Sums of squares for the gap of a qutrit chain with a matrix-product ground state

On an infinite chain with the states |0⟩, |1⟩, |2⟩, Ω has amplitudes ⋯A(s₁)A(s₂)⋯, where
A(0) = [[0,1], [1,0]]
A(1) = [[0,2], [0,−1]]
A(2) = [[0,2], [0,−2]]
In H = Σhᵢ, each h projects 2 adjacent sites on the kernel of their density matrix in Ω. Bound the bulk gap Δ.

All bounds are rounded outwards (lower ones down, upper ones up). The percentage width comes from the printed bounds, as does the percentage after “at least”, which is rounded down.

The entries of A(s₁)A(s₂) give the 2-site states that occur in Ω:
(1,1): |00⟩ + 2|10⟩ + 2|20⟩
(1,2): −|01⟩ − 2|02⟩ − 2|11⟩ − 4|12⟩ − 2|21⟩ − 4|22⟩
(2,1): −|10⟩ − 2|20⟩
(2,2): |00⟩ + 2|01⟩ + 2|02⟩ + |11⟩ + 2|12⟩ + 2|21⟩ + 4|22⟩
They span 4 of 9 dimensions. Products of length 2 span all 2×2 matrices and 3 sites have exactly 4 zero-energy states. So on any longer stretch those differ only by their end indices, and Ω is the infinite chain's only one. The range of h is the orthogonal complement, spanned by these vectors:
|02⟩ − |21⟩
|02⟩ + |21⟩ − |22⟩
2|11⟩ − |12⟩
2|01⟩ − |02⟩ + |12⟩ − |22⟩
2|00⟩ − 2|10⟩ + |12⟩ + |20⟩ − |22⟩

The transfer map E(X) = ΣA(s)XA(s)ᵀ is [[0,0,0,9], [0,0,1,−6], [0,1,0,−6], [1,0,0,5]] on X₁₁,X₁₂,X₂₁,X₂₂. From (x + 1)(x − 1)(x² − 5x − 9) = 0 its top eigenvalue is λ = (5 + √61)/2, with left eigenvector L = diag(1, 6.405) and right R = [[1,−0.7900], [−0.7900,0.7117]]. The next in modulus is −1.405, so the correlation length is 0.659.

One site has density matrix [[0.200,0.182,0.324], [0.182,0.208,0.336], [0.324,0.336,0.592]]. A single mode Σₓe^(ikx)(Oₓ − ⟨O⟩)Ω is orthogonal to Ω, so Δ is at most its energy f/S, where f and S are the Fourier sums over all x of ⟨O₀†HOₓ⟩ and of the connected Cₓ = ⟨O₀†Oₓ⟩. Cₓ and S come from unrounded values:
O | ⟨O⟩ | C₀, C₁, C₂ | f | k | S | Δ ≤
|0⟩⟨0| | 0.200 | 0.160, −0.0156, 0.00342 | 0.1153 + 0.003826 cos k | π | 0.1999 | 0.558
|0⟩⟨1| | 0.182 | 0.175, 0.0181, −0.00190 | 0.1530 + 0.02037 cos k | 0 | 0.2082 | 0.833
|0⟩⟨2| | 0.324 | 0.487, −0.00251, 0.00327 | 0.3763 + 0.04074 cos k | π | 0.4997 | 0.672
|1⟩⟨0| | 0.182 | 0.167, 0.0181, −0.00190 | 0.1907 + 0.06085 cos k | π | 0.1255 | 1.04
|1⟩⟨1| | 0.208 | 0.165, −0.0108, 0.00237 | 0.1693 + 0.05460 cos k | π | 0.1924 | 0.597
|1⟩⟨2| | 0.336 | 0.479, −0.00799, 0.00175 | 0.5180 + 0.09458 cos k | π | 0.4997 | 0.848
|2⟩⟨0| | 0.324 | 0.0948, −0.00251, 0.00327 | 0.1240 − 0.003509 cos k | π | 0.1075 | 1.19
|2⟩⟨1| | 0.336 | 0.0951, −0.00799, 0.00175 | 0.1254 − 0.003023 cos k | π | 0.1156 | 1.12
|2⟩⟨2| | 0.592 | 0.242, 0.0192, −0.00421 | 0.313 + 0.0851 cos k | 2π/3 | 0.229 | 1.19
Optimizing a plane wave of one tensor B that replaces the A's on 1, 2, 3, 4, 5 sites (8, 24, 72, 216, 648 parameters, 2 s) gives Δ ≤ 0.302, 0.2888, 0.28775, 0.28766, 0.28765 at k = π.

Lower bounds. Let εₘ be the least nonzero level of m consecutive terms with open ends. Terms more than 1 apart commute, so their products are ≥ 0, and ‖h‖ ≤ 1. Squaring the block and adding its translates, as Knabe did, then gives Δ ≥ (mεₘ − 1)/(m − 1), which no length below makes positive. Gosset and Mozgunov's weights j(m + 1 − j) on the terms give (25/21)(ε₄ − 1/5) at m = 4. More flexibly, a semidefinite program makes Σᵢⱼhᵢhⱼ/(m − |i − j|) − γΣhᵢ/m + Y⊗1 − 1⊗Y ≥ 0 on the block, where Y acts on the excited states of m − 1 terms, within each class of strings that they connect. Over all translates Y cancels and only distant products are missing, so H² ≥ γH and Δ ≥ γ.
m | largest matrix | εₘ ≥ | Gosset–Mozgunov | unknowns in Y | γ | seconds
2 | 27 | 0.2085 | none | 15 | 0.0802 | 0.02
3 | 81 | 0.2036 | none | 276 | 0.2780 | 0.1
4 | 243 | 0.2061 | 0.00726 | 3003 | 0.28680 | 10

What mattered at m = 3. Each version of that inequality is limited by a worst block state (uncertified), whose products at distance 0, 1, … add up to about the best γ, in units of its energy. With Y = 0 it has 5, 50, 45% of its energy on successive terms, whereas Y forces equal shares.
version | products by distance | γ
Y = 0 | 1.000, −1.195, 0.002 | none
no products beyond distance 1 | 1.000, −0.857 | 0.142
full | 1.000, −0.769, 0.047 | 0.2780

So 0.28680 ≤ Δ ≤ 0.28765, a width of 0.30% of the upper bound. The level ε₄ ≤ 0.2062, with 1, 2, 49, 48% of its energy on successive terms, lies at least 28% below Δ: the ends put it inside the bulk gap. A ring of 9 sites has gap 0.299 (uncertified), but these bounds are for the infinite chain.